A two-dimensional exciton near a dielectric interface in a magnetic field

At the distance d = 0.25 begins a medium with 1/9 times the permittivity, so v = 1/r + 0.8/√(r² + 0.25). In excitonic units the relative motion in the continuum plane has H = −½∇² + V, with V = −v + 0.005r² for equal masses and zero pseudomomentum in a field B = 0.2. Enclose E, the lowest level with angular momentum m = 0.

Bounds are rounded outwards (lower ones down, upper ones up), and coefficients so as to lower each tangent and raise the parabola. Gaps and percentages come from the printed numbers.

Near 0, v ≈ 1/r + 1.6, and far out v ≈ 1.8/r − 0.1/r³. Since V ≥ −1.8/r, the Coulomb level with no nodes, n = 1/2, gives E ≥ −1.8²/(2·0.5²) = −162/25. V is convex in 1/r, so it lies above its tangent at r = 0.23, −1.199 − 1.059/r. Hence E ≥ −1.199 − 1.059²/(2·0.5²) ≥ −3.442. V is concave in r², so it lies below the parabola −3.38 + 2.092r² that touches at r = 0.7. Its frequency is ω = √4.184, so E ≤ −3.38 + ω ≤ −1.334.

The positive function ψ = (r + 1.1)^(0.737) exp(−2.67r) has
  Hψ/ψ = V − 3.56445 + 1/r + 2.30279/(r + 1.1) + 0.0969155/(r + 1.1)².
Interval arithmetic shows that this exceeds −3.26 everywhere, so by Barta's theorem E does too.
Some values, each from the unrounded v:
r | r·v | V | tangent | parabola | Hψ/ψ
0.01 | 1.02 | −102 | −107 | −3.38 | −3.01
0.04 | 1.06 | −26.6 | −27.7 | −3.38 | −3.06
0.1 | 1.16 | −11.6 | −11.8 | −3.36 | −3.15
0.2 | 1.30 | −6.49 | −6.49 | −3.30 | −3.22
0.3 | 1.41 | −4.70 | −4.73 | −3.19 | −3.24
0.4 | 1.50 | −3.75 | −3.85 | −3.05 | −3.23
0.7 | 1.65 | −2.36 | −2.71 | −2.35 | −3.18
1 | 1.72 | −1.71 | −2.26 | −1.29 | −3.16
2 | 1.78 | −0.868 | −1.73 | 4.99 | −3.18

Temple's E ≥ ⟨H⟩ − variance/(ρ − ⟨H⟩) needs a floor ρ under all but one level of m = 0. The tangent at r = 1.3, with n = 3/2, gives −0.049 − 1.673²/(2·1.5²) ≥ −0.671. That is used as ρ. The trial φ = (1 + 0.8r)exp(−2.8r) has Hφ = (−1.36 − 3.136r)exp(−2.8r) + (V + 1/r)φ, so ⟨H⟩ ≈ 2.40867 − 5.61046 + 0.00144 = −3.20035, the first term being kinetic, with variance 0.00192. Subtracting 0.00192/2.53 gives E ≥ −3.202.

Lehmann's and Ritz's bounds from (1 + (α − 2)r)exp(−αr), with a geometric sequence of α chosen afresh in each row. The moments (uncertified) are Ritz's, and the variance is that of the mixture with the highest Temple bound. Gaps are relative to the last ⟨v⟩.
functions | first α | ratio | ⟨r⟩ | ⟨v⟩ | variance | lower | upper | gap/⟨v⟩ | seconds, given the α
1 | 2.8 | – | 0.443 | 5.61 | 0.0019 | −3.20111 | −3.20034 | 1.4e-4 | 0.02
2 | 2.8 | 3 | 0.444 | 5.59 | 9.6e-5 | −3.200455 | −3.200417 | 6.8e-6 | 0.03
3 | 2.8 | 3 | 0.444 | 5.59 | 7.6e-5 | −3.200448 | −3.200417 | 5.6e-6 | 0.03
5 | 2 | 1.3 | 0.446 | 5.58 | 2.0e-6 | −3.20044038 | −3.20043959 | 1.4e-7 | 0.04

So −3.20044038 ≤ E ≤ −3.20043959. Half of the variance comes from r < 0.071 with one function, and from r < 0.14 with 5. Relative to ⟨v⟩, the earlier lower bounds fall short of the best upper one by 59% (Coulomb), 4.3% (tangent) and 1.1% (Barta).

Some low levels:
m, level | tangent | parabola | lower | upper
0, 1 | −3.442 | −1.334 | −3.2005 | −3.2004
1, 1 | −0.671 | −0.371 | −0.6251 | −0.6250
0, 2 | −0.671 | −0.087 | −0.5267 | −0.5266
2, 1 | −0.2045 | −0.087 | −0.1752 | −0.1751
1, 2 | −0.2045 | 0.0858 | −0.1233 | −0.1231
0, 3 | −0.2045 | 0.2276 | −0.0723 | −0.0721
So 2p lies at least 0.0983 below 2s.